Pair creation of bosons on a graph of six sites and seven bonds

The a are boson annihilation operators. Enclose the lowest eigenvalue E₀ of
  (a) H = 7a₁†a₁ + 7a₂†a₂ + 7a₃†a₃ + 7a₄†a₄ + 7a₅†a₅ + 5a₆†a₆ + (a₁a₂ + a₁a₃ + a₂a₄ + 2a₂a₅ + a₃a₄ + 2a₃a₅ + 2a₅a₆ + h.c.)
  (b) H = 11a₁†a₁ + 11a₂†a₂ + 11a₃†a₃ + 11a₄†a₄ + 11a₅†a₅ + 8a₆†a₆ + (2a₁a₂ + 2a₁a₃ + 2a₂a₄ + 2a₂a₅ + 2a₃a₄ + 2a₃a₅ + 2a₅a₆ + h.c.)
  (c) H = 5a₁†a₁ + 6a₂†a₂ + 6a₃†a₃ + 5a₄†a₄ + 6a₅†a₅ + 6a₆†a₆ + (a₁a₂ + a₁a₃ + a₂a₄ + 2a₂a₅ + a₃a₄ + 2a₃a₅ + 2a₅a₆ + h.c.)

Bounds are rounded outwards (lower ones down, upper ones up). Percentages come from the rounded numbers as printed.

(a) Write |A|² for A†A, and share each pair term between the squares of its two sites:
  |12a₁ + a₂† + a₃†|² = 2 + 144a₁†a₁ + a₂†a₂ + a₃†a₃ + (12a₁a₂ + 12a₁a₃ + a₃†a₂ + h.c.)
  |a₁† + 12a₂ + a₄† + 2a₅†|² = 6 + a₁†a₁ + 144a₂†a₂ + a₄†a₄ + 4a₅†a₅ + (12a₁a₂ + a₄†a₁ + 2a₅†a₁ + 12a₂a₄ + 24a₂a₅ + 2a₅†a₄ + h.c.)
  |a₁† + 12a₃ + a₄† + 2a₅†|² = 6 + a₁†a₁ + 144a₃†a₃ + a₄†a₄ + 4a₅†a₅ + (12a₁a₃ + a₄†a₁ + 2a₅†a₁ + 12a₃a₄ + 24a₃a₅ + 2a₅†a₄ + h.c.)
  |a₂† + a₃† + 12a₄|² = 2 + a₂†a₂ + a₃†a₃ + 144a₄†a₄ + (a₃†a₂ + 12a₂a₄ + 12a₃a₄ + h.c.)
  |a₂† + a₃† + 6a₅ + a₆†|² = 3 + a₂†a₂ + a₃†a₃ + 36a₅†a₅ + a₆†a₆ + (a₃†a₂ + 6a₂a₅ + a₆†a₂ + 6a₃a₅ + a₆†a₃ + 6a₅a₆ + h.c.)
  |a₅† + 4a₆|² = 1 + a₅†a₅ + 16a₆†a₆ + (4a₅a₆ + h.c.)
Subtracting these from H with weights 1/24, 1/24, 1/24, 1/24, 1/6, 1/4 leaves R, where
  12R = −17 + 11a₁†a₁ + 9a₂†a₂ + 9a₃†a₃ + 11a₄†a₄ + 5a₅†a₅ + 10a₆†a₆ − (a₄†a₁ + 2a₅†a₁ + 3a₃†a₂ + 2a₆†a₂ + 2a₆†a₃ + 2a₅†a₄ + h.c.).
Its quadratic part is diagonally dominant, hence nonnegative, so E₀ ≥ −17/12 ≥ −1.4167.

For an upper bound, take (14 − a₁†a₂† − a₁†a₃† − a₂†a₄† − 2a₂†a₅† − a₃†a₄† − 2a₃†a₅† − 2a₅†a₆†)|0⟩. With amplitudes v₀ and vᵢⱼ, pair couplings g and frequencies ω, the energy is 2v₀Σ gᵢⱼvᵢⱼ + Σ (ωᵢ + ωⱼ)vᵢⱼ² over the squared norm. So ⟨H⟩ = [28·(−16) + 14 + 14 + 14 + 14·4 + 14 + 14·4 + 12·4]/212 = −58/53 ≤ −1.0943.

Hence −1.4167 ≤ E₀ ≤ −1.0943, a gap of 29% of the trial energy's depth below the vacuum (at 0). Numerically (uncertified) E₀ ≈ −1.3006, so the upper bound has 64% of the slack.

(b) Take
  |10a₁ + a₂† + a₃†|² = 2 + 100a₁†a₁ + a₂†a₂ + a₃†a₃ + (10a₁a₂ + 10a₁a₃ + a₃†a₂ + h.c.)
  |a₁† + 10a₂ + a₄† + a₅†|² = 3 + a₁†a₁ + 100a₂†a₂ + a₄†a₄ + a₅†a₅ + (10a₁a₂ + a₄†a₁ + a₅†a₁ + 10a₂a₄ + 10a₂a₅ + a₅†a₄ + h.c.)
  |a₁† + 10a₃ + a₄† + a₅†|² = 3 + a₁†a₁ + 100a₃†a₃ + a₄†a₄ + a₅†a₅ + (10a₁a₃ + a₄†a₁ + a₅†a₁ + 10a₃a₄ + 10a₃a₅ + a₅†a₄ + h.c.)
  |a₂† + a₃† + 10a₄|² = 2 + a₂†a₂ + a₃†a₃ + 100a₄†a₄ + (a₃†a₂ + 10a₂a₄ + 10a₃a₄ + h.c.)
  |a₂† + a₃† + 10a₅ + a₆†|² = 3 + a₂†a₂ + a₃†a₃ + 100a₅†a₅ + a₆†a₆ + (a₃†a₂ + 10a₂a₅ + a₆†a₂ + 10a₃a₅ + a₆†a₃ + 10a₅a₆ + h.c.)
  |a₅† + 7a₆|² = 1 + a₅†a₅ + 49a₆†a₆ + (7a₅a₆ + h.c.)
Subtracting these from H with weights 1/10, 1/10, 1/10, 1/10, 1/10, 1/7 leaves R, where
  70R = −101 + 56a₁†a₁ + 49a₂†a₂ + 49a₃†a₃ + 56a₄†a₄ + 46a₅†a₅ + 63a₆†a₆ − (14a₄†a₁ + 14a₅†a₁ + 21a₃†a₂ + 7a₆†a₂ + 7a₆†a₃ + 14a₅†a₄ + h.c.).
Its quadratic part is diagonally dominant, hence nonnegative, so E₀ ≥ −101/70 ≥ −1.4429.

For an upper bound, take (11 − a₁†a₂† − a₁†a₃† − a₂†a₄† − a₂†a₅† − a₃†a₄† − a₃†a₅† − a₅†a₆†)|0⟩. So ⟨H⟩ = [22·(−14) + 22 + 22 + 22 + 22 + 22 + 22 + 19]/128 = −157/128 ≤ −1.2265.

Hence −1.4429 ≤ E₀ ≤ −1.2265, a gap of 18% of the trial energy's depth below the vacuum (at 0). Numerically E₀ ≈ −1.3733, so the upper bound has 68% of the slack.

(c) Take
  |8a₁ + a₂† + a₃†|² = 2 + 64a₁†a₁ + a₂†a₂ + a₃†a₃ + (8a₁a₂ + 8a₁a₃ + a₃†a₂ + h.c.)
  |a₁† + 10a₂ + a₄† + 2a₅†|² = 6 + a₁†a₁ + 100a₂†a₂ + a₄†a₄ + 4a₅†a₅ + (10a₁a₂ + a₄†a₁ + 2a₅†a₁ + 10a₂a₄ + 20a₂a₅ + 2a₅†a₄ + h.c.)
  |a₁† + 10a₃ + a₄† + 2a₅†|² = 6 + a₁†a₁ + 100a₃†a₃ + a₄†a₄ + 4a₅†a₅ + (10a₁a₃ + a₄†a₁ + 2a₅†a₁ + 10a₃a₄ + 20a₃a₅ + 2a₅†a₄ + h.c.)
  |a₂† + a₃† + 8a₄|² = 2 + a₂†a₂ + a₃†a₃ + 64a₄†a₄ + (a₃†a₂ + 8a₂a₄ + 8a₃a₄ + h.c.)
  |a₂† + a₃† + 5a₅ + a₆†|² = 3 + a₂†a₂ + a₃†a₃ + 25a₅†a₅ + a₆†a₆ + (a₃†a₂ + 5a₂a₅ + a₆†a₂ + 5a₃a₅ + a₆†a₃ + 5a₅a₆ + h.c.)
  |a₅† + 5a₆|² = 1 + a₅†a₅ + 25a₆†a₆ + (5a₅a₆ + h.c.)
Subtracting these from H with weights 1/16, 1/20, 1/20, 1/16, 1/5, 1/5 leaves R, where
  40R = −66 + 36a₁†a₁ + 27a₂†a₂ + 27a₃†a₃ + 36a₄†a₄ + 16a₅†a₅ + 32a₆†a₆ − (4a₄†a₁ + 8a₅†a₁ + 13a₃†a₂ + 8a₆†a₂ + 8a₆†a₃ + 8a₅†a₄ + h.c.).
Its quadratic part is diagonally dominant, hence nonnegative, so E₀ ≥ −1.65.

For an upper bound, take (13 − a₁†a₂† − a₁†a₃† − a₂†a₄† − 2a₂†a₅† − a₃†a₄† − 2a₃†a₅† − 2a₅†a₆†)|0⟩. So ⟨H⟩ = [26·(−16) + 11 + 11 + 11 + 12·4 + 11 + 12·4 + 12·4]/185 = −228/185 ≤ −1.2324.

Hence −1.65 ≤ E₀ ≤ −1.2324, a gap of 34% of the trial energy's depth below the vacuum (at 0). Numerically E₀ ≈ −1.5424, so the upper bound has 74% of the slack.